Delsarte–Yudin bounds for 67 particles on the sphere S² with the Riesz repulsion 1/r²

N = 67 classical particles lie on the unit sphere in ℝ³, and r is the chord between two. The energy E sums 1/r² over all 2211 pairs, and E₀ is its minimum.

Bounds are rounded outwards (lower ones down, upper ones up) after allowing for numerical error, which can move even a round value. Gaps come from the printed bounds, and shares of the gap are rounded so that they add up.

With t = x·y = 1 − r²/2, a pair has f(t) = 1/(2 − 2t). The zonal polynomials of S² are P₁ = t, P₂ = (3t² − 1)/2, P₃ = (5t³ − 3t)/2, P₄ = (35t⁴ − 30t² + 3)/8, P₅ = (63t⁵ − 70t³ + 15t)/8, P₆ = (231t⁶ − 315t⁴ + 105t² − 5)/16, P₇ = (429t⁷ − 693t⁵ + 315t³ − 35t)/16, … By the addition theorem, each structure factor S_k = 1 + (2/67) Σ_pairs P_k(t) is a sum of squares. For h = Σ c_k P_k,
E = 2244.5 c₀ − 33.5 h(1) + Σ_pairs (f − h) + 33.5 Σ_(k≥1) c_k S_k,
so E₀ ≥ 2244.5 c₀ − 33.5 h(1) if h ≤ f and c₁, c₂, … ≥ 0.

Where should h touch f? The uniform moments are ⟨t^j⟩ = 0, 1/3, 0, 1/5, 0, 1/7, 0, 1/9, 0, … If S₁ to S_m vanished, a particle's 66 partners would have Σ t^j = 67⟨t^j⟩ − 1 = −1, 64/3, −1, 62/5, −1, 60/7, −1, 58/9, −1, … up to j = m. Rule m, the Gauss or Radau quadrature for these sums, puts w partners at each root t of a polynomial. As f's derivatives are nonnegative, its Hermite interpolant there is an h ≤ f. Each has c_k ≥ 0, and proves E₀ ≥ 33.5 Σ w f. The last column is the rule's own 1 + Σ w P_(m+1)(t), which no real configuration can make negative. The table skips some m, and its entries are calculated from the unrounded t and w.
m | polynomial | t (w) | f(t) | lower bound | S_(m+1)
1 | 66t + 1 | −0.015 (66) | 0.4925 | 1088 | −32
2 | (t + 1)(195t − 61) | −1 (16.49), 0.313 (49.51) | 0.2500, 0.7276 | 1344 | −35
3 | 189t² + 6t − 61 | −0.584 (32.96), 0.552 (33.04) | 0.3156, 1.117 | 1585 | −24
4 | (t + 1)(305t² − 110t − 61) | −1 (7.32), −0.302 (33.76), 0.663 (24.92) | 0.2500, 0.3841, 1.482 | 1732 | −25
6 | (t + 1)(1925t³ − 705t² − 825t + 141) | −1 (4.11), −0.583 (21.61), 0.159 (25.54), 0.791 (14.75) | 0.2500, 0.3158, 0.5943, 2.392 | 1953 | −20
7 | 1785t⁴ + 140t³ − 1470t² − 60t + 141 | −0.864 (11.41), −0.354 (21.39), 0.312 (21.43), 0.827 (11.77) | 0.2682, 0.3693, 0.7273, 2.889 | 2028 | −16
10 | (t + 1)(8547t⁵ − 2625t⁴ − 7770t³ + 1750t² + 1295t − 125) | −1 (1.8), −0.809 (10.38), −0.410 (15.77), 0.090 (16.96), 0.558 (13.73), 0.878 (7.37) | 0.2500, 0.2764, 0.3547, 0.5495, 1.132, 4.087 | 2140.1 | −12
13 | degree 7 | −0.954 (3.96), −0.763 (8.6), −0.454 (11.84), −0.075 (13.2), 0.313 (12.49), 0.652 (9.93), 0.892 (5.97) | 0.2559, 0.2835, 0.3439, 0.4650, 0.7280, 1.437, 4.636 | 2167.83 | −2.5
14 | degree 8 | −1 (0.79), −0.914 (4.87), …, 0.325 (12.09), 0.655 (9.75), 0.892 (5.93) | 0.2500, 0.2613, …, 0.7411, 1.451, 4.651 | 2168.34 | 7.1
At m = 15, the rule has a root outside (−1, 1). Rule 14 has S₁₆ = 13, S₁₇ = −7.4, S₁₈ = −1.6, S₁₉ = 0.74, S₂₀ = −0.34.

For an explicit h of degree 6, round the nodes to −1, −0.6, −0.6, 0.2, 0.2, 0.8, 0.8 (doubled where h is tangent). Calculated unrounded and shown to 4 decimals, f's divided differences are
order 0: 0.25, 0.3125, 0.3125, 0.625, 0.625, 2.5, 2.5
order 1: 0.1563, 0.1953, 0.3906, 0.7813, 3.125, 12.5
order 2: 0.0977, 0.2441, 0.4883, 3.9063, 15.625
order 3: 0.1221, 0.3052, 2.4414, 19.5313
order 4: 0.1526, 1.5259, 12.207
order 5: 0.7629, 7.6294
order 6: 3.8147
h = 0.25 + 0.1563(t + 1) + 0.0977(t + 1)(t + 0.6) + 0.1221(t + 1)(t + 0.6)² + 0.1526(t + 1)(t + 0.6)²(t − 0.2) + 0.7629(t + 1)(t + 0.6)²(t − 0.2)² + 3.8147(t + 1)(t + 0.6)²(t − 0.2)²(t − 0.8)
= 0.4648 + 0.752t + 0.6287t² − 1.8921t³ − 1.2207t⁴ + 4.5776t⁵ + 3.8147t⁶
= 0.9752 + 1.5785 P₁ + 1.5381 P₂ + 1.2777 P₃ + 0.91 P₄ + 0.5813 P₅ + 0.2642 P₆.
Here f − h = (t + 1)(t + 0.6)²(t − 0.2)²(t − 0.8)² f⁽⁷⁾(ξ)/5040 ≥ 0, h(1) = 7.125 and E₀ ≥ 1950.

Rule 14 violates S₁₇ ≥ 0. Linear programs go further, with h ≤ f proved in interval arithmetic.
degree | k > 14 held at S_k ≈ 0 | nearest shells t (w) with w ≥ 0.01, uncertified | lower bound | next S_k ≤ −0.002 (k ≤ 38) | seconds
17 | 17 | 0.328 (11.98), 0.656 (9.71), 0.893 (5.93) | 2168.41 | S₁₈ = −8.7 | 0.1
18 | 17, 18 | 0.335 (11.58), 0.657 (9.63), 0.893 (5.92) | 2168.53 | S₁₉ = −8.2 | 0.1
19 | 17, 18, 19 | 0.36 (9.64), 0.66 (9.43), 0.893 (5.9) | 2168.73 | S₂₀ = −5.1 | 0.09
20 | 17, 18, 19, 20 | 0.403 (6.3), 0.662 (9.19), 0.893 (5.88) | 2168.88 | S₂₁ = −6.3 | 0.1
38 | 17, 18, 19, 20, 21, 22, 23, 24, 25, 29, 30, 34, 35, 36, 37, 38 | 0.604 (5.51), 0.697 (4.89), 0.894 (5.77) | 2169.81 | – | 0.2

The best of 1000 numerical descents has, numerically, the point group D5, 8 kinds of site and the Delaunay coordinations 5 (×12), 6 (×55), with t from −1 to 0.908. Its verified energy gives 2169.81 ≤ E₀ ≤ 2173.34. Relative to the upper bound, the gap is 50% at degree 1, 38% at 2, 27% at 3, 20% at 4, 10% at 6, 6.7% at 7, 1.5% at 10, 0.25% at 13, 0.23% at 14, 0.23% at 17, 0.22% at 18, 0.21% at 19, 0.21% at 20 and 0.16% at 38.

Of the remaining gap of 3.53, Σ (f − h) supplies 56.7% (all shares are uncertified, and from unrounded values). Here the trial's pairs are assigned to the relaxed optimum's nearest shell in t, for the first 7 of 15:
r | partners, relaxed | partners, trial | share of gap
0.461 | 5.77 | 5.82 | 44.2%
0.778 | 4.89 | 5.22 | 1.9%
0.890 | 5.51 | 5.52 | 0.2%
1.085 | 0.69 | 1.49 | under 0.1%
1.152 | 7.84 | 6.42 | under 0.1%
1.262 | 4.43 | 5.37 | under 0.1%
1.409 | 2.77 | 1.79 | under 0.1%
The S_k supply 43.3%, with 23.4% from those that the next table leaves out. Forbidding P_k at degree 38 adds the last column to the relative gap. A 0 means zero within the solvers' tolerance.
k | c_k | relaxed S_k | trial S_k | share of gap | loss
1 | 2.16 | 0 | 0 | 0% | 68%
2 | 2.42 | 0 | 3.1×10⁻⁵ | 0.1% | 46%
10 | 0.323 | 0 | 0.019 | 5.9% | 2.0%
12 | 0.0807 | 0 | 0.0080 | 0.6% | 0.53%
13 | 0.0306 | 0 | 0.0017 | under 0.1% | 0.17%
14 | 0 | 1.0 | 2.9 | 0% | 0
15 | 0 | 9.6 | 7.0 | 0% | 0
16 | 0 | 2.3 | 2.0 | 0% | 0
17 | 0.0131 | 0 | 0.091 | 1.1% | 0.042%
18 | 0.0153 | 0 | 0.51 | 7.5% | 0.036%
19 | 0.0223 | 0 | 0.22 | 4.7% | 0.038%

No slack term can exceed the gap, so a ground state has every r ≥ 0.26 (by interval bounds on the last f − h; the trial's least is 0.429) and S₁ ≤ 3.53/(33.5c₁) ≤ 0.049, or |Σx| ≤ 1.9.